The best shape of cluster for the Hubbard model on the dice lattice at n = 5/6

Spin-½ electrons move on an infinite two-dimensional lattice with sites A, B and C in each cell. Each cell's bonds, with the far end's cell offset in brackets, are A–B, B–A(1,0), C–A(1,0), B–A(0,1), C–A(0,1), C–A(1,1). Coordination numbers are 6 for A, and 3 for B and C.

  H = −Σ_bonds t T_ij + Σ_sites U d_i,

with T_ij = Σ_σ (c†_iσ c_jσ + h.c.), n_i = n_i↑ + n_i↓ and d_i = n_i↑ n_i↓. Here t = 1 and U = 3. There are n = 5/6 electrons per site, or 5/2 per cell, and e is the ground-state energy per site.

Which of these clusters of seven sites gives the highest lower bound on e? Sites are named by position, so B10 is site B of cell (1,0).
  (a) A00 B00 A01 B01 C01 A10 A11
  (b) B02 B10 A11 B11 A12 A21 B21
  (c) A01 B01 A02 B02 B10 A11 B11
  (d) B00 C00 A01 C01 B10 C10 A11
  (e) C00 B01 C01 B10 C10 A11 B11
  (f) A00 B00 C00 A01 B01 A10 B10
  (g) B00 C00 A01 B01 C01 A02 A11
  (h) B01 C01 A02 C10 A11 B11 A12
  (i) B00 C00 A01 B01 A10 B10 A11

Bounds are rounded outwards (lower ones down, upper ones up), and a tiny safety margin can shift even round values. Gaps come from the printed numbers.

Averaging a ground state over the lattice's symmetries keeps its energy and gives equivalent terms equal means. The equivalent sites are B ~ C. So if a cluster operator h has the same total coefficient, for each type of term, as one cell of H − μ Σ n_i, then 3e − 2.5μ = ⟨h⟩, which is at least the lowest level λ of h over all sectors of particle number and Sᶻ. Each bound has its own best μ, and a cluster's means refer to a mixture of the lowest states of h with the right density. A cell has six bonds, so with the sites numbered as listed, equal weights are:
cluster | bonds | shape | weight of a bond | of a site (A, B)
(a) | 12 23 26 34 47 57 | tree | 1 | 1/4, 2/3
(b) | 15 23 34 45 46 67 | tree | 1 | 1/3, 1/2
(c) | 12 23 26 34 56 67 | tree | 1 | 1/3, 1/2
(d) | 13 23 27 47 57 67 | tree | 1 | 1/2, 2/5
(e) | 16 26 36 46 56 67 | star | 1 | 1, 1/3
(f) | 12 24 26 34 36 45 67 | 4-ring, three dangling sites | 6/7 | 1/3, 1/2
(g) | 13 23 27 34 46 47 56 57 | two 4-rings, one dangling site | 3/4 | 1/3, 1/2
(h) | 13 15 23 25 27 45 56 67 | two 4-rings, one dangling site | 3/4 | 1/3, 1/2
(i) | 13 15 23 25 27 34 47 56 67 | three 4-rings | 2/3 | 1/3, 1/2

Upper bounds come from trial states. Uncorrelated sites, filled at random so as to minimize just the on-site terms, have energy 0. A Hartree–Fock state in a doubled cell (local spins up to 0.34, a net spin of 0.08 per site, densities that differ by up to 0.36 on equivalent sites) gives e ≤ −1.0262. Separate strips holding 5/6 of the bonds, in matrix-product states of bond dimension 50, give e ≤ −0.9449. A gap is the distance from a lower bound to −1.0262, relative to the energy 1.0262 gained over the uncorrelated sites.

Each bound is at its best μ. N lists the particle numbers in one optimal mixture, with uncertified probabilities.
cluster | equal weights | optimized weights | gap | N | seconds
(a) | −2.0719 | −1.8611 | 81% | 5 (0.26), 6 (0.74) | 2
(b) | −2.2093 | −1.8544 | 81% | 4 (0.10), 6 (0.90) | 1
(c) | −2.0753 | −1.8208 | 77% | 5 (0.13), 6 (0.87) | 1
(d) | −1.8636 | −1.6538 | 61% | 5 (0.20), 6 (0.80) | 1
(e) | −1.3475 | −1.3475 | 31% | 4 (0.09), 6 (0.91) | 0.8
(f) | −1.8744 | −1.5994 | 56% | 5 (0.14), 6 (0.86) | 1
(g) | −1.6926 | −1.5671 | 53% | 5 (0.09), 6 (0.91) | 2
(h) | −1.7112 | −1.5602 | 52% | 5 (0.06), 6 (0.94) | 1
(i) | −1.6028 | −1.5525 | 51% | 5 (0.01), 6 (0.99) | 0.8

Cluster (e) is best either way. More bonds do not settle it: (i) has 9, against 6 in (e). Reweighting helps (b) most, by 0.3549.

The weights of (a), at μ = 0.56, round to
  h = −3.6(T_12 + T_26)/2 − 2.02 T_23 − 0.27 T_34 − 0.08 T_47 − 0.03 T_57 + 1.34(d_1 + d_6)/2 + 1.56 d_3 + 0.1 d_7 + 5.71 d_2 + 0.29 d_4 − 0.29(n_1 + n_6)/2 − 0.25 n_3 − 0.02 n_7 − 1.15 n_2 + 0.02 n_4 + 0.01 n_5.
With 0, 1, 2, … electrons the lowest levels are about 0.00, −3.96, −6.65, −6.87, −6.976, −6.982, −6.984, −6.978, −6.92, −6.80, −6.42, −5.88, −5.00, −0.81, 5.64. The proved minimum gives e ≥ [−6.9842 + 0.56 × 2.5]/3 = −1.8614. A separate certificate, not shown, has less rounded coefficients, and its own minimum over all particle numbers gives −1.8611.

The weights of (i), at μ = −0.04, round to
  h = −3.02(T_13 + T_15 + T_34 + T_47 + T_56 + T_67)/6 − 2.98(T_23 + T_25 + T_27)/3 + 3(d_3 + d_5 + d_7)/3 + 2.7(d_1 + d_4 + d_6)/3 + 3.3 d_2 + 0.04(n_3 + n_5 + n_7)/3 + 0.64(n_1 + n_4 + n_6)/3 − 0.56 n_2.
The levels are about 0.00, −2.21, −3.92, −4.22, −4.513, −4.556, −4.557, −4.07, −3.18, −1.98, −0.71, 0.79, 2.29, 5.33, 9.24. The proved minimum gives e ≥ [−4.5573 − 0.04 × 2.5]/3 ≥ −1.5525.

For (e) the weights, at μ = 0.23, round to
  h = −6(T_16 + T_26 + T_36 + T_46 + T_56 + T_67)/6 + 3 d_6 + 6(d_1 + d_2 + d_3 + d_4 + d_5 + d_7)/6 − 0.23 n_6 − 0.46(n_1 + n_2 + n_3 + n_4 + n_5 + n_7)/6.
The levels are about 0.00, −2.60, −4.602, −4.606, −4.616, −4.613, −4.617, −4.53, −3.71, −2.85, −1.99, −1.12, −0.26, 3.16, 7.62. The proved minimum gives e ≥ [−4.6174 + 0.23 × 2.5]/3 ≥ −1.3475.

The gap 0.3213 of (e) splits among the terms of H by the difference of their uncertified means:
term | coefficient per site | mean in the bound | in the best trial state | part of the gap
T_ij | −2 | 0.7821 | 0.7091 | 0.146
d_i on A | 1 | 0.1379 | 0.1906 | 0.053
d_i on B and C | 2 | 0.0395 | 0.1007 | 0.122

Two shapes can share H, each adding its own λ. Pairing (e) with (a), (b), (c), (d), (f), (g), (h) or (i) gains nothing at this precision.

Result: −1.3475 ≤ e ≤ −1.0262, a gap of 31%. The lower bound comes from cluster (e), as worked above.

With U set to zero, the optimized bounds become (a) −2.2961, (b) −2.2936, (c) −2.2607, (d) −2.0001, (e) −1.6330, (f) −2.0001, (g) −2.0001, (h) −2.0001 and (i) −2.0001, so the lead is unchanged.